Free energy of the spin-½ Heisenberg antiferromagnet in a field on the pyrochlore lattice at T = 4

The infinite pyrochlore lattice has sites A, B, C and D in each cell (x,y,z). The bonds are A–B, A–B(−1,0,0), A–C, A–C(0,−1,0), A–D, A–D(0,0,−1), B–C, B–C(1,−1,0), B–D, B–D(1,0,−1), C–D, C–D(0,1,−1) and their translates, where a bare letter means cell 0. Each site has Pauli matrices σ = (X, Y, Z), and H is the sum of σᵢ·σⱼ over bonds and −4 Zᵢ over sites. Bound f = −T ln tr e^(−H/T) per site.

Bounds are rounded outwards (lower ones down, upper ones up). Gaps and their scale Δ come from the printed numbers, and Δ is rounded up.

Cover the lattice with copies of a tile of N sites. The product of their Gibbs states gives Nf ≤ −T ln tr e^(−H_tile/T) + ⟨cut bonds⟩ (Gibbs–Bogoliubov). For a lower bound, put bonds related by H's symmetries in one class, and divide each coupling in the tile by the share of its class that the tiles keep. H is then the mean of that tiling's symmetric images, and as f is concave in H, Nf is at least the scaled tile's free energy.

The tile 1 = A, 2 = B, 3 = C, 4 = D has these levels, with Sᶻ = ΣZᵢ/2.
total spin 0: −6 (×2)
total spin 1: −2 (×3)
total spin 2: 6
These are without the field, which adds −8 Sᶻ.
The trace is 4e^(5/2) + 2e^(3/2) + 4e^(1/2) + 4e^(−3/2) + e^(−7/2) + e^(−11/2) ≈ 65.215, and the cut bonds add 1.3493, so f ≤ −3.8403. Scaling 1–2, 1–3, 2–3, 1–4, 2–4, 3–4 by 2 makes the trace 5e^(3) + 4e^(1) + 4e^(−1) + e^(−3) + e^(−5) + e^(−7) ≈ 112.83, so f ≥ −4.7259.

These are the bounds from the most compact tiles found, with times that leave out that search.
N | bonds kept | f ≥ | f ≤ | time
4 | 6 of 12 | −4.7259 | −3.8403 | 0.04 s
8 | 13 of 24 | −4.7134 | −3.8913 | 0.09 s
12 | 21 of 36 | −4.6489 | −3.9168 | 5 s

Now order the sites by z, then y, then x, then letter. Give each a shield, a few earlier sites, and let h be its bonds to earlier sites plus its field. By strong subadditivity, f is at least the mean over sites of ⟨h⟩ − T[S(site and shield) − S(shield)]. Each term alone is at least −T ln λmax(R), where R is e^(−h/T) traced over the site.
A has the earlier neighbours B(−1,0,0), C(0,−1,0), D(0,0,−1), and R has eigenvalues 2.511, 2.722 (×2), 3.776, 4.029 (×2), 5.252, 6.960. Its shield then grows by D(0,1,−1), C(1,−1,0).
B has the earlier neighbours A, C(1,−1,0), D(1,0,−1), and R has eigenvalues 2.511, 2.722 (×2), 3.776, 4.029 (×2), 5.252, 6.960. Its shield then grows by D(0,1,−1), D(1,1,−1).
C has the earlier neighbours B, A, D(0,1,−1), and R has eigenvalues 2.511, 2.722 (×2), 3.776, 4.029 (×2), 5.252, 6.960. Its shield then grows by D(0,2,−1), D(−1,2,−1).
D has the earlier neighbours C, B, A, and R has eigenvalues 2.511, 2.722 (×2), 3.776, 4.029 (×2), 5.252, 6.960. Its shield then grows by D(−1,0,0), D(1,−1,0).
So −ln(6.960 × 6.960 × 6.960 × 6.960) gives f ≥ −7.77. The Markov entropy decomposition instead minimizes that mean over density matrices that agree wherever their images under H's symmetries overlap, with shields grown to k sites. Its gap to the best tiling's f ≤ −3.9168 is given relative to Δ = 1.53, the most that the best lower bound lets f lie below −T ln 2.
k | unknown averages | f ≥ | gap/Δ | time
3 | 25 | −4.3431 | 28% | 0.5 s
4 | 300 | −4.3040 | 25% | 4 s
5 | 1413 | −4.3011 | 25% | 22 s

These are some uncertified averages in the density matrices that attain those bounds, with a dash where none of them holds the sites.
average | k = 3 | k = 4 | k = 5
⟨XX⟩ on A, B | −0.154 | −0.150 | −0.149
⟨ZZ⟩ on A, B | −0.046 | −0.039 | −0.039
⟨Z⟩ on A | 0.318 | 0.321 | 0.321
⟨ZZ⟩ on A, D(0,1,−1) | 0.284 | 0.148 | 0.134
⟨ZZ⟩ on B(−1,0,0), D(0,1,−1) | – | 0.050 | 0.089
⟨ZZ⟩ on C(0,−1,0), D(0,1,−1) | – | 0.039 | 0.063
⟨ZZ⟩ on D(0,0,−1), D(0,1,−1) | – | 0.110 | 0.104
⟨ZZ⟩ on B, D(0,2,−1) | – | 0.263 | 0.205
⟨ZZ⟩ on A, D(0,2,−1) | – | 0.263 | 0.205

With translations as the only lattice symmetry, k = 3 gives −4.3535. For comparison, the high-temperature series −T ln 2 − (25/2)T⁻¹ + 51T⁻² − (1841/12)T⁻³ is no bound. It is set beside the bounds on f here.
T | k = 3 ≥ | tiles ≤ | series
16 | −11.736 | −11.596 | −11.710
8 | −6.606 | −6.352 | −6.610
4 | −4.344 | −3.916 | −5.107
2 | −3.472 | −2.834 | −14.063
1 | −3.188 | −2.365 | −115.610